Exactly solvable pieces for the spin-1/2 Heisenberg model on a six-coordinated hexagonal net, J = (3/4, 1, 1)

Spins 1/2 sit on an infinite six-coordinated hexagonal net. Its 3D cell has six sites (A1 to A6), and A3(1,0,0) is A3 shifted by (1,0,0) cells. Each cell's 18 bonds form three symmetry classes:
class 1, J₁ = 3/4: A1–A3(1,0,0), A1–A6(0,−1,−1), A2–A4(0,1,0), A2–A5(1,1,0), A3–A6(−1,−1,0), A4–A5(1,0,1) (making chains)
class 2, J₂ = 1: A1–A2, A1–A2(0,0,−1), A3–A4, A3–A4(0,0,−1), A5–A6, A5–A6(0,0,−1) (making chains)
class 3, J₃ = 1: A1–A4(1,1,−1), A1–A5, A2–A3, A2–A6(1,0,0), A3–A5(0,−1,0), A4–A6 (making chains)
H = Σ J Sᵢ·Sⱼ counts each bond once, with ħ = 1. Bound the ground-state energy per site, e.

Decimal bounds are rounded outwards (lower ones down, upper ones up). Gaps and percentages come from the printed numbers.

Let cₖ be the mean of ⟨S·S⟩ over class k. The classes have 1, 1 and 1 bonds per site, so e = (3/4)c₁ + c₂ + c₃. An operator inequality on a small piece, averaged over its symmetry copies, constrains c₁, c₂ and c₃ in any state. Minimizing e under such constraints gives a lower bound. A piece's sites are numbered as listed, and a sum of spins shares its letter with its quantum number.

Single bonds allow −3/4 ≤ c₁, c₂, c₃ ≤ 1/4, so e ≥ −33/16, with the optimum c = (−3/4, −3/4, −3/4).

Stars.
(a) On the four-arm star {A1, A2, A5, A2(0,0,−1), A4(1,1,−1)}, K = S₂+S₃+S₄+S₅ and T = S₁+K give S₁·K = (1/2)T(T+1) − (1/2)K(K+1) − 3/8, with minimum −3/2 at (K, T) = (2, 3/2) (next −1 at (1, 1/2), then 0 at (0, 1/2)). Its bonds 1–2, 1–4 (class 2) and 1–3, 1–5 (class 3) give 2c₂ + 2c₃ ≥ −3/2, which the last optimum's −3 violates.
(b) On the six-arm star {A1, A2, A5, A2(0,0,−1), A3(1,0,0), A6(0,−1,−1), A4(1,1,−1)}, K = S₂+…+S₇ and T = S₁+K give S₁·K = (1/2)T(T+1) − (1/2)K(K+1) − 3/8, with minimum −2 at (K, T) = (3, 5/2) (next −3/2 at (2, 3/2), then −1 at (1, 1/2)). Its bonds 1–5, 1–6 (class 1), 1–2, 1–4 (class 2) and 1–3, 1–7 (class 3) give 2c₁ + 2c₂ + 2c₃ ≥ −2, which the last optimum's −9/2 violates.
By (a) and (b), e = (1/8)(2c₂ + 2c₃) + (3/8)(2c₁ + 2c₂ + 2c₃) ≥ −3/16 − 3/4 = −15/16, now at c = (−1/4, −1/4, −1/2).

Trial states give upper bounds.
Point the spins in a plane, with A1 at 0°, A2 at 135°, A3 at 270°, A4 at 90°, A5 at 180°, A6 at 315°, and turn them by 0°, 135° and 0° per cell along the three axes. Then c₁ = (1/6)cos 90° + (1/12)cos 180°, c₂ = (1/6)cos 135° + (1/12)cos 180° and c₃ = (1/6)cos 135° + (1/12)cos 180°, so e ≤ −0.4648.
Put A2, A4 and A5 down and A1, A3 and A6 up, reversing with each step along the second axis. Then 4 of 6, 6 of 6 and 4 of 6 bonds are antiparallel, so c = (−1/12, −1/4, −1/12) and e ≤ −19/48 < −0.3958.
On each antiparallel bond, with i up and j down, now apply exp(−2iθ SˣᵢSʸⱼ), and write s = sin θ, u = cos θ. These gates commute, and a partner of spin S shortens a site's mean spin by u^(2S). Summing 2S over a site's partners gives m = 4 (A1, A3, A4, A5) and 6 (A2, A6). With g = uᵐ⁻¹, a gated bond's ⟨S·S⟩ is multiplied by gᵢgⱼ + s(gᵢ + gⱼ), and any other's by u^(2S) for each partner that its ends don't share:
  c₁ = −(1/12)u⁸ − (1/6)su³ − (1/6)su⁵
  c₂ = −(1/12)u⁶ − (1/6)u⁸ − (1/3)su³ − (1/6)su⁵
  c₃ = −(1/24)u⁶ − (1/24)u¹⁰ − (1/6)su³ − (1/6)su⁵
At s = 0.27, c ≈ (−0.13898, −0.30711, −0.13915) and e ≤ −0.5504.

Each row keeps the pieces above it, except in the last column. Gaps run from the exact fractions above to the −0.5504 of the gated state, relative to its magnitude.
pieces added | inequalities kept for these pieces (the strongest for each left side) | e ≥ | gap | e ≥ from these and single bonds
single bonds | 6 | −2.0625 | 275% | −2.0625
stars | 16 | −0.9375 | 70% | −0.9375
Of the inequalities kept in all rows together, 14 aren't printed above, as no bound in the table needs them.

So −0.9375 ≤ e ≤ −0.5504. The gated state leaves slack 0.6075 in (a) and 0.8295 in (b). Multiplied by 1/8 and 3/8, that is 20% and 80% of the gap of 0.3871.

Varying J₁ alone also uses:
  2c₁ + 2c₂ ≥ −3/2, from equal weights on the four-arm star {A1, A2, A2(0,0,−1), A3(1,0,0), A6(0,−1,−1)}
  2c₁ + 2c₃ ≥ −3/2, from equal weights on the four-arm star {A1, A5, A3(1,0,0), A6(0,−1,−1), A4(1,1,−1)}
The bound is then a broken line:
J₁ | optimal c | e ≥
0 to 1 | (−1/4, −1/4, −1/2) | −3/4 − (1/4)J₁
1 to 2 | (−1/2, −1/4, −1/4) | −1/2 − (1/2)J₁